A sum of squares for three coupled anharmonic coordinates

(a) A particle in three dimensions has H = −∇² + V with V = x⁴/4 + x²z² + 9y⁴ + y²z/2 + xy + z²/4 (ħ²/2m = 1). E₀ is its lowest energy. Enclose E₀ between a sum of squares and a Gaussian.
(b) As in (a), with V = x⁴/4 + x²z² + 9y⁴ + y²z + xy + z²/4.
(c) As in (a), with V = x⁴/4 + x²z² + 9y⁴ + 2y²z + xy + z²/4.

Bounds are rounded outwards (lower ones down, upper ones up). Gaps and percentages come from the rounded numbers as printed.

(a) For any real vector field W, H = ΣAᵢ†Aᵢ + U with Aᵢ = ∂ᵢ + Wᵢ and U = V + div W − |W|². So E₀ ≥ min U.

W = (2x/5, 2y/5, 2z/5) has div W = 6/5 and |W|² = 4x²/25 + 4y²/25 + 4z²/25, so
  U = x⁴/4 + x²z² + 9y⁴ + y²z/2 − 4x²/25 + xy − 4y²/25 + 9z²/100 + 6/5
    = (1/4)(x² − 4y² − 8/25)² + 5(y² + z/20 − 2/25)² + 2(xy + 1/4)² + x²z² + (31/400)(z + 8/31)² + 156897/155000
and E₀ ≥ 156897/155000 > 1.01.

W = (3x/5, 9y/5, 2z/5) has div W = 14/5 and |W|² = 9x²/25 + 81y²/25 + 4z²/25, so
  U = x⁴/4 + x²z² + 9y⁴ + y²z/2 − 9x²/25 + xy − 81y²/25 + 9z²/100 + 14/5
    = (1/4)(x² − y² − 18/25)² + (35/4)(y² + z/35 − 36/175)² + (1/2)(xy + 1)² + x²z² + (29/350)(z + 18/29)² + 64097/36250
and E₀ ≥ 64097/36250 > 1.76.

Upper bound. Let ψ² be Gaussian with covariance C = [[α, κ, 0], [κ, β, 0], [0, 0, δ]] and mean (0, 0, z₀), so that its kinetic energy is tr C⁻¹/4. Here ⟨V⟩ = 3α²/4 + z₀²α + αδ + 27β² + z₀β/2 + κ + z₀²/4 + δ/4. With α = 1/2, β = 1/6, δ = 2/3, κ = 0 and z₀ = 0, E₀ ≤ (1/2 + 3/2 + 3/8) + (3/16 + 1/3 + 3/4 + 1/6) = 61/16 < 3.82.

So 1.76 ≤ E₀ ≤ 3.82, a gap of 54% of the zero-point energy (3.79). Numerically (uncertified) E₀ ≈ 3.704. On the same scale the lower bounds 1.01 and 1.76 miss it by 71% and 51%, and the upper by 3.1%.

(b) W = (2x/5, 2y/5, 2z/5) has div W = 6/5 and |W|² = 4x²/25 + 4y²/25 + 4z²/25, so
  U = x⁴/4 + x²z² + 9y⁴ + y²z − 4x²/25 + xy − 4y²/25 + 9z²/100 + 6/5
    = (1/4)(x² − 4y² − 8/25)² + 5(y² + z/10 − 2/25)² + 2(xy + 1/4)² + x²z² + (1/25)(z + 1)² + 4887/5000
and E₀ ≥ 4887/5000 > 0.97.

W = (2x/3, 5y/3, z/3) has div W = 8/3 and |W|² = 4x²/9 + 25y²/9 + z²/9, so
  U = x⁴/4 + x²z² + 9y⁴ + y²z − 4x²/9 + xy − 25y²/9 + 5z²/36 + 8/3
    = (1/4)(x² − 2y² − 8/9)² + 8(y² + z/16 − 11/48)² + (xy + 1/2)² + x²z² + (31/288)(z + 33/31)² + 4211/2511
and E₀ ≥ 4211/2511 > 1.67.

W = (3x/5 + y/5, x/5 + 19y/10, 2z/5 + 3/20) has div W = 29/10 and |W|² = 2x²/5 + xy + 73y²/20 + 4z²/25 + 3z/25 + 9/400, so
  U = x⁴/4 + x²z² + 9y⁴ + y²z − 2x²/5 − 73y²/20 + 9z²/100 − 3z/25 + 1151/400
    = (1/4)(x² − 2y²/3 − 4/5)² + (80/9)(y² + 9z/160 − 141/640)² + x²y²/3 + x²z² + (99/1600)(z + 107/132)² + 39519/17600
and E₀ ≥ 39519/17600 > 2.24.

Upper bound. Here ⟨V⟩ = 3α²/4 + z₀²α + αδ + 27β² + z₀β + κ + z₀²/4 + δ/4. With α = 1/2, β = 1/6, δ = 2/3, κ = 0 and z₀ = −1/6, E₀ ≤ (1/2 + 3/2 + 3/8) + (3/16 + 25/72 + 3/4 − 1/36 + 25/144) = 137/36 < 3.81.

So 2.24 ≤ E₀ ≤ 3.81, a gap of 42% of the zero-point energy (3.78). Numerically (uncertified) E₀ ≈ 3.693. On the same scale the lower bounds 0.97, 1.67 and 2.24 miss it by 72%, 54% and 38%, and the upper by 3.1%.

(c) W = (x/3, y/3, z/3) has div W = 1 and |W|² = x²/9 + y²/9 + z²/9, so
  U = x⁴/4 + x²z² + 9y⁴ + 2y²z − x²/9 + xy − y²/9 + 5z²/36 + 1
    = (1/4)(x² − 2y² − 2/9)² + 8(y² + z/8 − 1/48)² + (xy + 1/2)² + x²z² + (1/72)(z + 3/2)² + 911/1296
and E₀ ≥ 911/1296 > 0.70.

W = (2x/3, 4y/3, z/3) has div W = 7/3 and |W|² = 4x²/9 + 16y²/9 + z²/9, so
  U = x⁴/4 + x²z² + 9y⁴ + 2y²z − 4x²/9 + xy − 16y²/9 + 5z²/36 + 7/3
    = (1/4)(x² − 2y² − z/3 − 43/45)² + 8(y² + 5z/48 − 29/160)² + (xy + z/12 + 11/24)² + (xz + x/12 − y/12)² + (19/720)(x + 35y/19)² + 4y²/57 + (5/288)(z + 287/150)² + 254117/162000
and E₀ ≥ 254117/162000 > 1.56.

W = (2x/3 + y/6, x/6 + 11y/6, z/4 + 1/4) has div W = 11/4 and |W|² = 17x²/36 + 5xy/6 + 61y²/18 + z²/16 + z/8 + 1/16, so
  U = x⁴/4 + x²z² + 9y⁴ + 2y²z − 17x²/36 + xy/6 − 61y²/18 + 3z²/16 − z/8 + 43/16
    = (1/4)(x² − y²/4 − z/2 − 47/45)² + (575/64)(y² + 62z/575 − 5212/25875)² + (1/8)(xy + 4/15)² + (xz + x/8)² + (11/320)(x + 16y/11)² + 3y²/110 + (189/9200)(z + 41/405)² + 496/243
and E₀ ≥ 496/243 > 2.04.

Upper bound. Here ⟨V⟩ = 3α²/4 + z₀²α + αδ + 27β² + 2z₀β + κ + z₀²/4 + δ/4. With α = 1/2, β = 1/6, δ = 2/3, κ = 0 and z₀ = −1/6, E₀ ≤ (1/2 + 3/2 + 3/8) + (3/16 + 25/72 + 3/4 − 1/18 + 25/144) = 34/9 < 3.78.

So 2.04 ≤ E₀ ≤ 3.78, a gap of 47% of the zero-point energy (3.74). Numerically (uncertified) E₀ ≈ 3.647. On the same scale the lower bounds 0.70, 1.56 and 2.04 miss it by 79%, 56% and 43%, and the upper by 3.6%.